Sums of squares for a spin-½ chain with XXX, YZY and YY terms

Each site n ∈ ℤ has a spin ½, with Pauli matrices Xₙ, Yₙ, Zₙ, and

H = Σₙ [−XₙXₙ₊₁Xₙ₊₂ − 1.5 YₙZₙ₊₁Yₙ₊₂ + 1.5 YₙYₙ₊₁].

Bound the ground-state energy per site, e, by writing H as a constant plus squares.

Bounds are rounded outwards (lower ones down, upper ones up). Gaps come from the printed numbers.

Term by term, e ≥ −4. Anticommuting terms do better: (−X₁X₂X₃ − 1.5Y₃Z₄Y₅ + 1.5Y₃Y₄)² = 5.5, so e ≥ −√5.5 ≥ −2.346.

A square A†A has a nonnegative mean, and a Pauli string's lies in [−1, 1]. Write ≃ for equality once summed over translates.
A = 5 + 3Y₂Y₃ − 3Y₁Z₂Y₃ − 2X₃X₄X₅ has A†A = 47 + 30Y₂Y₃ − 30Y₁Z₂Y₃ − 20X₃X₄X₅ ≃ 47 + 30Y₁Y₂ − 20X₁X₂X₃ − 30Y₁Z₂Y₃.
The summand of H is then ≃ 0.05 A†A − 2.35, so e ≥ −2.35. That does no better than the anticommuting sets.

Matrix-product states of bond dimension χ give e ≤ −1.808 (χ = 2), −1.995 (χ = 4), −2.035 (χ = 8), −2.039 (χ = 16) and −2.040 (χ = 32). The best product state found has −1.778, which puts the correlation energy at about 0.262. Gaps to −2.040 below are fractions of that.

A semidefinite program finds the best squares built from all strings, of limited length, in a window of sites, with leftover terms of H bounded by their size:

most factors | most sites spanned | window | strings | e ≥ | gap | time
1 | 1 | 4 | 13 | −4 | 748% | 0.01 s
1 | 1 | 12 | 37 | −4 | 748% | 0.02 s
2 | 2 | 4 | 40 | −2.576 | 205% | 0.02 s
2 | 2 | 10 | 112 | −2.471 | 165% | 0.4 s
2 | 3 | 6 | 100 | −2.236 | 75% | 0.2 s
3 | 3 | 4 | 112 | −2.324 | 108% | 0.1 s
3 | 3 | 6 | 208 | −2.169 | 49% | 2 s
2 | 3 | 10 | 184 | −2.208 | 64% | 2 s

So −2.169 ≤ e ≤ −2.040. The lower bound comes from the row (3, 3, 6), by a separate certificate that is not printed. The row (2, 3, 6) falls from −2.236 to −2.263 when the squares may not use XₙYₙ₊₁ anywhere, −2.263 without YₙXₙ₊₁, −2.259 without XₙZₙ₊₁, −2.259 without ZₙXₙ₊₁, −2.257 without YₙXₙ₊₂, −2.257 without XₙYₙ₊₂, −2.257 without ZₙZₙ₊₁ and −2.253 without YₙYₙ₊₁. Other strings, which it uses no more than these, were not tested.

uncertified mean | best row's optimum | trial state
XₙXₙ₊₁Xₙ₊₂ | 0.451 | 0.275
YₙZₙ₊₁Yₙ₊₂ | 0.581 | 0.544
YₙYₙ₊₁ | −0.564 | −0.632